25 free fermions in a polyomino of 14 squares

· · A · ·
· · B C D
E F G H I
J K L M ·
N · · · ·

A to N are unit squares. Spinless fermions fill the lowest 25 levels λₙ of the continuum −∇² in their union, which has hard walls. Bound each level and the total energy. Do these levels obey Pólya's conjecture?

Bounds are rounded outwards (lower ones down, upper ones up), and the levels' ratios to Pólya's bound are rounded down. Gaps and percentages come from the printed bounds.

With area 14, the Li–Yau bound on the sum is 2π×25²/14 ≥ 280.4. Cutting the region into rectangles, and freeing each side that isn't entirely wall, lowers every level. A rectangle's levels are π² times the sum of (half-waves/length)² along x and y:

piece | size | hard on | levels/π²
A | 1×1 | left, right, top | 1 + (1/2)² = 5/4; too high: 1 + (3/2)² = 13/4
BCGHLM | 2×3 | bottom | 0 + (1/6)² = 1/36; 0 + (1/2)² = 1/4; (1/2)² + (1/6)² = 5/18; (1/2)² + (1/2)² = 1/2; 0 + (5/6)² = 25/36; (1/2)² + (5/6)² = 17/18; 1 + (1/6)² = 37/36; 1 + (1/2)² = 5/4; 0 + (7/6)² = 49/36; (1/2)² + (7/6)² = 29/18; 1 + (5/6)² = 61/36; 0 + (3/2)² = 9/4; (3/2)² + (1/6)² = 41/18; too high: 1 + (7/6)² = 85/36
DI | 1×2 | right, bottom, top | (1/2)² + (1/2)² = 1/2; (1/2)² + 1 = 5/4; too high: (1/2)² + (3/2)² = 5/2
EFJK | 2×2 | left, top | (1/4)² + (1/4)² = 1/8; (1/4)² + (3/4)² = 5/8; (3/4)² + (1/4)² = 5/8; (3/4)² + (3/4)² = 9/8; (1/4)² + (5/4)² = 13/8; (5/4)² + (1/4)² = 13/8; (3/4)² + (5/4)² = 17/8; (5/4)² + (3/4)² = 17/8; too high: (1/4)² + (7/4)² = 25/8
N | 1×1 | left, right, bottom | 1 + (1/2)² = 5/4; too high: 1 + (3/2)² = 13/4

Hard partitions raise every level:

piece | size | levels/π²
A, N | 1×1 | 1 + 1 = 2; too high: 1 + 2² = 5
BCGHLM | 2×3 | (1/2)² + (1/3)² = 13/36; (1/2)² + (2/3)² = 25/36; 1 + (1/3)² = 10/9; (1/2)² + 1 = 5/4; 1 + (2/3)² = 13/9; 1 + 1 = 2; (1/2)² + (4/3)² = 73/36; (3/2)² + (1/3)² = 85/36; (3/2)² + (2/3)² = 97/36; 1 + (4/3)² = 25/9; (1/2)² + (5/3)² = 109/36; (3/2)² + 1 = 13/4; too high: 1 + (5/3)² = 34/9
DI | 1×2 | 1 + (1/2)² = 5/4; 1 + 1 = 2; 1 + (3/2)² = 13/4; too high: 2² + (1/2)² = 17/4
EFJK | 2×2 | (1/2)² + (1/2)² = 1/2; (1/2)² + 1 = 5/4; 1 + (1/2)² = 5/4; 1 + 1 = 2; (1/2)² + (3/2)² = 5/2; (3/2)² + (1/2)² = 5/2; 1 + (3/2)² = 13/4; (3/2)² + 1 = 13/4; too high: (1/2)² + 2² = 17/4

Crouzeix–Raviart levels μₙ on triangles of diameter at most h give 1/λₙ ≤ 1/μₙ + (0.1893h)² (Liu). This proves λ₂₇ ≥ 31.8, which lets the Lehmann–Goerisch method turn 26 piecewise polynomial Ritz functions into lower bounds. Level by level, there are four lower bounds and two upper ones:

n | ≥ cut | ≥ enclosing 5×5 box | ≥ Liu | ≥ Lehmann | ≤ Ritz | ≤ partitioned
1 | 0.27 | 0.78 | 2.19 | 2.20365 | 2.20366 | 3.57
2 | 1.23 | 1.97 | 3.60 | 3.61983 | 3.61984 | 4.94
3 | 2.46 | 1.97 | 5.22 | 5.24268 | 5.24269 | 6.86
4 | 2.74 | 3.15 | 6.52 | 6.56703 | 6.56705 | 10.97
5 | 4.93 | 3.94 | 7.68 | 7.72244 | 7.72246 | 12.34
6 | 4.93 | 3.94 | 9.74 | 9.81172 | 9.81174 | 12.34
7 | 6.16 | 5.13 | 10.63 | 10.71822 | 10.71825 | 12.34
8 | 6.16 | 5.13 | 11.03 | 11.09508 | 11.09510 | 12.34
9 | 6.85 | 6.71 | 11.62 | 11.70109 | 11.70112 | 14.26
10 | 9.32 | 6.71 | 13.36 | 13.44732 | 13.44734 | 19.74
11 | 10.14 | 7.10 | 14.13 | 14.21787 | 14.21789 | 19.74
12 | 11.10 | 7.89 | 15.04 | 15.14334 | 15.14336 | 19.74
13 | 12.33 | 7.89 | 16.49 | 16.60807 | 16.60810 | 19.74
14 | 12.33 | 9.86 | 17.63 | 17.77749 | 17.77753 | 19.74
15 | 12.33 | 9.86 | 18.94 | 19.13605 | 19.13611 | 20.02
16 | 12.33 | 10.26 | 19.60 | 19.73920 | 19.73921 | 23.31
17 | 13.43 | 10.26 | 19.98 | 20.16012 | 20.16016 | 24.68
18 | 15.90 | 11.44 | 22.21 | 22.45604 | 22.45615 | 24.68
19 | 16.03 | 11.44 | 23.16 | 23.42433 | 23.42447 | 26.60
20 | 16.03 | 12.63 | 24.04 | 24.29887 | 24.29910 | 27.42
21 | 16.72 | 13.42 | 24.44 | 24.70346 | 24.70371 | 29.89
22 | 20.97 | 13.42 | 26.01 | 26.30774 | 26.30814 | 32.08
23 | 20.97 | 14.60 | 26.58 | 26.88812 | 26.88855 | 32.08
24 | 22.20 | 14.60 | 27.63 | 27.98771 | 27.98836 | 32.08
25 | 22.48 | 15.79 | 28.93 | 29.27324 | 29.27491 | 32.08

Below, bracketing sums the cut and partitioned columns, and the finer Liu row and the last row sum theirs. The other rows are separate runs. Rows with a polynomial degree use Lehmann–Goerisch and Ritz, on meshes that are plain or graded towards the re-entrant corners. Liu's totals are compared with the last upper bound.

method | size | total ≥ | total ≤ | gap/upper | time
bracketing | 5 and 5 pieces | 280 | 494 | 43% | –
Liu, h = 0.35 | 632 edges | 360.8 | – | 12% | 0.1 s
Liu, h = 0.088 | 10592 edges | 406.4 | – | 0.94% | 2.3 s
degree 2 | 185 functions | no bound, as Ritz value 26 is 32.33 | 427.9 | – | 20 ms
degree 3 | 445 functions | 404.6 | 411.4 | 1.7% | 70 ms
degree 3, graded | 853 functions | 407.2 | 410.9 | 0.90% | 0.1 s
degree 5, graded | 3621 functions | 410.2507 | 410.2550 | 0.0010% | 0.4 s

Pólya's λₙ ≥ 4πn/14 holds for all 25: in order, the levels are at least 2.45, 2.01, 1.94, 1.82, 1.72, 1.82, 1.70, 1.54, 1.44, 1.49, 1.43, 1.40, 1.42, 1.41, 1.42, 1.37, 1.32, 1.38, 1.37, 1.35, 1.31, 1.33, 1.30, 1.29, 1.30 times as high. Summed, it would give 291.7, or 71% of the last upper bound.